A moment bootstrap for the Hubbard model on the square lattice of coupled ladders at n = 3/4

Spin-½ electrons move on an infinite two-dimensional lattice with sites A and B in each cell. Each cell's bonds, with the far end's cell offset in brackets, are of three types:
  α (in ladders): A–B, with t = 1
  β (in ladders): A–A(0,1), B–B(0,1), with t = 1
  γ (between ladders): B–A(1,0), with t = 0.3
Each site has four bonds.

  H = −Σ_bonds t T_ij + Σ_sites U d_i,

with T_ij = Σ_σ (c†_iσ c_jσ + h.c.), n_i = n_i↑ + n_i↓ and d_i = n_i↑ n_i↓. Here U = 2. There are n = 3/4 electrons per site, or 3/2 per cell, and e is the ground-state energy per site. Which families of operators raise the lower bound on e most?

Bounds on e are rounded outwards (lower ones down, upper ones up). Gaps and percentages come from the rounded bounds.

For any operators O_a, the matrix ⟨O_a† O_b⟩ is positive semidefinite. The expectation values (moments) of a ground state averaged over the symmetries of H obey this. So the least energy of all symmetric moments that do, and that have the given density, is a lower bound, which a sum of squares certifies. Sites are named by position, so B10 is site B of cell (1,0). The equation of motion
  [c↑(A11), H] = −0.3 c↑(B01) − [c↑(A10) + c↑(B11) + c↑(A12)] + 2 n↓(A11) c↑(A11)
suggests which O to try.

Positive density matrices on single bonds, kept throughout, give e ≥ −2.2439. At that optimum the amplitudes g = ⟨c†_i↑ c_j↑⟩ around a site have Σg² = 4 × 0.372² ≈ 0.554, above Pauli's limit ⟨n↑⟩(1 − ⟨n↑⟩) = 0.375 × 0.625 ≈ 0.234. Operators are taken from windows: those of radius 0 to 4, counted in bonds, around the site A00 hold 1, 5, 13, 25 and 41 sites. Taking as O every c_i and c†_i in the largest window gives −1.3722. That optimum has Σg² = 0.207² + 2 × 0.230² + 0.101² ≈ 0.159. The site is empty, spin up, spin down or doubly occupied with probabilities 0.2615, 0.3635, 0.3635 and 0.0115, for which Cauchy–Schwarz allows 0.3635(√0.2615 + √0.0115)² ≈ 0.139, so no state has these moments. Adding b_iσ = (2n_i,−σ − 1)c_iσ gives −1.2136. With windows of radius 0, 1, 2, 3 and 4 this bound is −2.2439, −1.4738, −1.2822, −1.2267 and −1.2136.

Upper bounds come from trial states. Uncorrelated sites, filled at random so as to minimize just the on-site terms, have energy 0. A Hartree–Fock state with no appreciable local spins and about equal densities on all sites gives e ≤ −1.0901. Separate strips holding 3/4 of the bonds, in matrix-product states of bond dimension 120, give e ≤ −1.1125. A gap is the distance from a lower bound to −1.1125, relative to the energy 1.1125 gained over the uncorrelated sites.

Each round now tries every remaining family and keeps the best. One-site operators fill the window of radius 2, and the others that of radius 1, which has 4 bonds. Here a pair i, j is a bond; l is two bonds from i; ñ_i = n_i − 1; S is the spin. Adjoints and all spin components are included. The 3-site ρ is the density matrix of the sites A00 B00 A01, A00 A01 A02, B00 B01 A10 and A00 B00 A10. A ground state also has ⟨[H, O]⟩ = 0, which is tried for number-conserving O of low degree whose equation needs no new moments. Each entry is the rise of the rounded lower bound, in percent of the distance 0.1011 from −1.2136 to the upper bound, and 0 stands for anything under 0.05.
family | new moments at first | round 1 | round 2 | round 3 | round 4 | round 5 | round 6
{n_i, n_i², S_i, c†_i c_j} | 138 | 0 | 0 | 0 | 0 | 0 | 0
{c_i c_i, c_i c_j} | 43 | 0 | 0 | 0 | 0 | 0 | 0.1
ñ_i c_j | 224 | 3.6 | 1.9 | 1.4 | kept | kept | kept
S_i c_j | 224 | 12.2 | kept | kept | kept | kept | kept
c†_i c_j c_j | 221 | 1.0 | 0.6 | 0.3 | 0.3 | 0.3 | kept
ñ_i ñ_j | 8 | 0 | 0 | 0 | 0 | 0 | 0
S_i b_j | 224 | 1.6 | 2.3 | kept | kept | kept | kept
ñ_i b_j | 224 | 0.1 | 0.3 | 0.3 | 0.4 | kept | kept
c†_i c_l | 36 | 0 | 0 | 0 | 0 | 0 | 0
c_i c_l | 25 | 0 | 0 | 0 | 0 | 0 | 0
S_i S_l | 17 | 0 | 0 | 0 | 0 | 0 | 0
3-site ρ | 267 | 0.5 | 0.1 | 0.2 | 0.2 | 0.1 | 0.2
⟨[H, O]⟩ = 0 | 0 | 0.2 | 0 | 0.1 | 0 | 0.1 | 3.9
Once c†_i c_j c_j is in, the gain from ⟨[H, O]⟩ = 0 grows from 0.1% to 3.9%.

In the ladder each row adds to those above it. The last columns are some uncertified means at one optimum. Sums and limits use their unrounded values.
added | moments | largest matrix | seconds for this solve alone | lower bound | gap | d_i | T_ij on α | T_ij on β | T_ij on γ | S_i·S_j on β | Σg² | its Cauchy–Schwarz limit
bonds only | 26 | 4 | <0.1 | −2.2439 | 102% | 0.106 | 1.489 | 1.489 | 1.489 | −0.216 | 0.554 | 0.229
c_i | 87 | 41 | <0.1 | −1.3722 | 23% | 0.012 | 0.830 | 0.920 | 0.405 | −0.358 | 0.159 | 0.139
b_i | 225 | 82 | 0.3 | −1.2136 | 9.1% | 0.060 | 0.743 | 0.917 | 0.298 | −0.192 | 0.145 | 0.202
S_i c_j | 449 | 90 | 0.5 | −1.2013 | 8.0% | 0.071 | 0.725 | 0.932 | 0.322 | −0.102 | 0.148 | 0.211
S_i b_j | 655 | 98 | 1 | −1.1990 | 7.8% | 0.073 | 0.729 | 0.932 | 0.325 | −0.114 | 0.148 | 0.212
ñ_i c_j | 889 | 106 | 1 | −1.1976 | 7.6% | 0.074 | 0.729 | 0.933 | 0.326 | −0.112 | 0.149 | 0.213
ñ_i b_j | 1077 | 114 | 1 | −1.1972 | 7.6% | 0.075 | 0.727 | 0.934 | 0.326 | −0.112 | 0.149 | 0.214
c†_i c_j c_j | 1311 | 122 | 2 | −1.1969 | 7.6% | 0.075 | 0.728 | 0.934 | 0.328 | −0.110 | 0.149 | 0.214
⟨[H, O]⟩ = 0 | 1311 | 122 | 3 | −1.1930 | 7.2% | 0.080 | 0.731 | 0.938 | 0.329 | −0.109 | 0.150 | 0.217
all the others at once | 1716 | 122 | 5 | −1.1927 | 7.2% | 0.080 | 0.732 | 0.938 | 0.331 | −0.108 | 0.150 | 0.217
A spin with four neighbours has Σ_j S_i·S_j ≥ −1.5. In the row 'c_i', a site holds a spin with probability 0.727, which allows −1.091, yet the sum is −1.223. The later rows respect this to 0.01.

From the bound −1.1930 after round 6, leaving out c_i costs 0.2812; b_i costs 0.0692; S_i c_j costs 0.0151; ñ_i c_j costs 0.0054; c†_i c_j c_j costs 0.0041; ⟨[H, O]⟩ = 0 costs 0.0039; S_i b_j costs 0.0014; ñ_i b_j costs 0.0006.

The gap 0.0802 of the best bound splits among the terms of H by the difference of their uncertified means:
term | coefficient per site | mean in the bound | in the best trial state | part of the gap
d_i | 2 | 0.0805 | 0.0946 | 0.028
T_ij on α bonds | −0.5 | 0.7319 | 0.7126 | 0.010
T_ij on β bonds | −1 | 0.9379 | 0.9454 | −0.008
T_ij on γ bonds | −0.15 | 0.3314 | 0.0000 | 0.050

Result: −1.1927 ≤ e ≤ −1.1125, a gap of 7.2%. The best mean-field energy found, −1.0901, is too high by 0.0224 to 0.1026.